Ising triangular prism of six spins with a mode that stretches two bonds

With Pauli matrices X, Y, Z, and no cut-off on the quanta, whose energy is the unit,
H = h + a†a + gV(a + a†), g = 0.6,
h = 0.5(X₁ + X₂ + X₃ + X₄ + X₅ + X₆) + Z₁Z₂ + Z₁Z₃ + Z₁Z₄ + Z₂Z₃ + Z₂Z₅ + Z₃Z₆ + Z₄Z₅ + Z₄Z₆ + Z₅Z₆,
V = Z₁Z₃ + Z₄Z₅.
Enclose the lowest energy E.

Bounds are rounded outwards (lower ones down, upper ones up). Gaps come from the printed numbers.

h has the lowest level −5.905. With |A|² = A†A, dropping |a + gV|² leaves h − 0.36V² ≥ −6.944, where
V² = 2 + 2Z₁Z₃Z₄Z₅.
The bound ignores the commutators
C = [h, V] = −i(Y₁Z₃ + Z₁Y₃ + Y₄Z₅ + Z₄Y₅),
D = [V, C] = −2(X₁ + X₃ + X₄ + X₅),
C†C = 4 + 2(X₁X₃ + X₄X₅) + 2(Y₁Z₃Y₄Z₅ + Y₁Z₃Z₄Y₅ + Z₁Y₃Y₄Z₅ + Z₁Y₃Z₄Y₅).

Eigenstates have ⟨[H, Va]⟩ = ⟨(C − V)a − gV²⟩ = 0. Adding cg times this and its adjoint turns the square into |a + g(1 − c)V − gcC|², and leaves h − g²[(1 + c²)V² − c(1 − c)D + c²C†C]. Its lowest level, a lower bound on E for any c, is at least −6.922 at c = 0.03, −6.912 at 0.05, −6.903 at 0.1, −6.914 at 0.15 and −6.945 at 0.2 (near the best of eleven values tried, 10 ms in all). For c = 0.1 the operator is
h − 0.3636V² + 0.0324D − 0.0036C†C = −0.7416 + 0.4352(X₁ + X₃ + X₄ + X₅) + 0.5(X₂ + X₆) + Z₁Z₂ + Z₁Z₃ + Z₁Z₄ + Z₂Z₃ + Z₂Z₅ + Z₃Z₆ + Z₄Z₅ + Z₄Z₆ + Z₅Z₆ − 0.0072(X₁X₃ + X₄X₅) − 0.0072(Y₁Z₃Y₄Z₅ + Y₁Z₃Z₄Y₅ + Z₁Y₃Y₄Z₅ + Z₁Y₃Z₄Y₅) − 0.7272Z₁Z₃Z₄Z₅.

The adiabatic bound works with the coordinate q = (a + a†)/2 instead. The zero-point energy of an oscillator of frequency κ gives a†a ≥ (1 − κ²)q² − (1 − κ)/2, and what is left can be minimized at each q. The lowest level of h + 1.2qV is concave in q, so it lies above its chords, and its slope is at most 2.4 in size. At q = −1.4, −1.2, …, 1.4 it is at least −6.874, −6.514, −6.218, −6.004, −5.874, −5.814, −5.816, −5.905, −6.142, −6.508, −6.93, −7.374, −7.829, −8.29, −8.755. With κ = 0.2 the worst piece is −5.5 − 2.325q + 0.96q² − 0.4, at q ≈ 1.211, so E ≥ −7.308. A finer grid gives −7.308 at κ = 0.2, and a coherent state at q = 1.15 gives E ≤ −6.851.

Ritz gives −6.348 with 1 quantum, −6.632 with 2, −6.832 with 4 and −6.864909 with 8. From below, E ≥ x if every 64×64 pivot Fₙ = h + n − x − (n + 1)g²VFₙ₊₁⁻¹V is positive, where a completed square shows Fₙ ≥ n/2 for large n. With that and Ritz at 20 quanta, E is in [−6.8649954, −6.8649953] (70 ms). Relative to the shift from h's level (≈ 0.960) the gaps are 8.2% (square), 4.0% (commutator) and 46% (adiabatic).

uncertified means | h | V² | D | C†C
lowest level at c = 0 | −5.65 | 3.60 | 2.35 | 4.45
at c = 0.1 | −5.60 | 3.71 | 1.96 | 4.37
Ritz state, with ⟨a†a⟩ ≈ 1.3 | −5.54 | 3.80 | 1.60 | 4.43

As g varies, with the lower bounds on the left:
g | square | commutator (c) | adiabatic (κ) | E | coherent state
0.15 | −5.945 | −5.937 (0.2) | −6.042 (0.82) | [−5.930, −5.929] | −5.915
0.3 | −6.089 | −6.061 (0.15) | −6.293 (0.55) | [−6.033, −6.032] | −5.981
0.45 | −6.406 | −6.366 (0.15) | −6.708 (0.3) | [−6.323, −6.322] | −6.289
0.6 | −6.944 | −6.903 (0.1) | −7.308 (0.2) | [−6.865, −6.864] | −6.851
0.9 | −8.644 | −8.610 (0.05) | −9.062 (0.1) | [−8.584, −8.583] | −8.579
1.2 | −11.111 | −11.085 (0.05) | −11.553 (0.05) | [−11.066, −11.065] | −11.063